Local energies of the self-dual ANNNI chain

Each site n ∈ ℤ has a spin ½, with Pauli matrices Xₙ, Yₙ, Zₙ, and

H = Σₙ [−ZₙZₙ₊₁ − Xₙ + 1.5 (XₙXₙ₊₁ + ZₙZₙ₊₂)].

Bound the ground-state energy per site, e, by Barta's inequality with Jastrow functions.

Bounds are rounded outwards (lower ones down, upper ones up). Gaps come from the printed bounds.

No pattern of turns by π about z, repeating every one or two sites, makes all off-diagonal elements negative. So replace each by minus its size, which gives an energy e′ ≤ e. The gaps below include e − e′. The ground state is then nonnegative, so for any ψ > 0, e′ is an average of the local energy Hψ/ψ per site over configurations, and at least its minimum.

For ψ = 1 the local energy is −2 on the repeated pattern ↑, 0 on ↑↓, −8/3 on ↑↑↓, −2.5 on ↑↑↑↓ and −4 on ↑↑↓↓, and a search of all patterns finds nothing lower than −4.

For ψ = Πₙ u^((1/2) ZₙZₙ₊₁) v^((1/2) ZₙZₙ₊₂), lowering Zₙ multiplies ψ by u^(−Zₙ₋₁ − Zₙ₊₁) v^(−Zₙ₋₂ − Zₙ₊₂); lowering Zₙ and lowering Zₙ₊₁, by u^(−Zₙ₋₁ − Zₙ₊₂) v^(−Zₙ₋₂ − Zₙ₋₁ − Zₙ₊₂ − Zₙ₊₃); lowering Zₙ and raising Zₙ₊₁, by u^(−Zₙ₋₁ + Zₙ₊₂) v^(−Zₙ₋₂ + Zₙ₋₁ − Zₙ₊₂ + Zₙ₊₃) (with the values before the move).

pattern | local energy | at u = 10/9, v = 11/13
↑ | 0.5 − 1.5u⁻²v⁻⁴ − u⁻²v⁻² | −3.0015
↑↓ | 2.5 − 1.5u²v⁻⁴ − u²v⁻² | −2.8368
↑↑↓ | −5/6 − v² − 0.5u² − (1/3)u²v² | −2.4612
↑↑↑↓ | −1.5 − 0.25(u⁻²v² + u²v²) − 0.5v⁻² | −2.5643
↑↑↓↓ | −1.5 − 0.75(u⁻²v⁴ + u²v⁴) − v² | −3.00204

Each piece of the local energy depends on at most six consecutive spins, so a configuration is a path through overlapping words, and the lowest is a cycle. The table shows a few, including the lowest from a search of them all, the pattern ↑↑↓↓, so e ≥ −3.0021.

A matrix-product state of bond dimension 32 gives e ≤ −1.840. Each row below optimizes one factor for every product of z components of its type and of even degree. The factors printed above were simplified, so a row of the same type can do better. A gap is the distance to −1.840 as a fraction of |e| ≈ 1.840.

products | factors | e ≥ | gap | some lowest patterns | time
pairs, distance ≤ 1 | 1 | −4 | 117% | ↑↑↓↓ | 0.01 s
pairs, distance ≤ 2 | 2 | −2.989 | 62% | ↑, ↑↓, ↑↑↓↓ | 0.01 s
pairs, distance ≤ 3 | 3 | −2.981 | 62% | ↑, ↑↓, ↑↑↓↓ | 0.01 s
pairs, distance ≤ 4 | 4 | −2.842 | 54% | ↑↑↓↓, ↑↓↑↓↑↓↓, ↑↑↑↑↓↓↓↓ | 0.02 s
pairs, distance ≤ 5 | 5 | −2.842 | 54% | ↑↑↓↓, ↑↓↑↓↑↓↓, ↑↑↑↑↓↓↓↓ | 0.04 s
pairs, distance ≤ 6 | 6 | −2.820 | 53% | ↑, ↑↑↓↓, ↑↑↑↑↓↓↓↓ | 0.2 s
degree ≤ 4, distance ≤ 5 | 15 | −2.722 | 48% | ↑↑↓, ↑↑↓↓, ↑↑↓↑↓ | 0.3 s
degree ≤ 4, distance ≤ 6 | 26 | −2.719 | 48% | ↑↑↓, ↑↑↓↓, ↑↑↑↓↓ | 1 s

So local energies and that state give −2.719 ≤ e ≤ −1.840. The lower bound comes from the optimized factors of the row “degree ≤ 4, distance ≤ 6”, by a separate certificate that is not printed. For comparison, locally translation-invariant density matrices on six spins give e ≥ −1.924 (0.1 s), a gap of 0.084, which is 10 times narrower than the 0.879 of local energies. Altogether, with those density matrices, −1.924 ≤ e ≤ −1.840.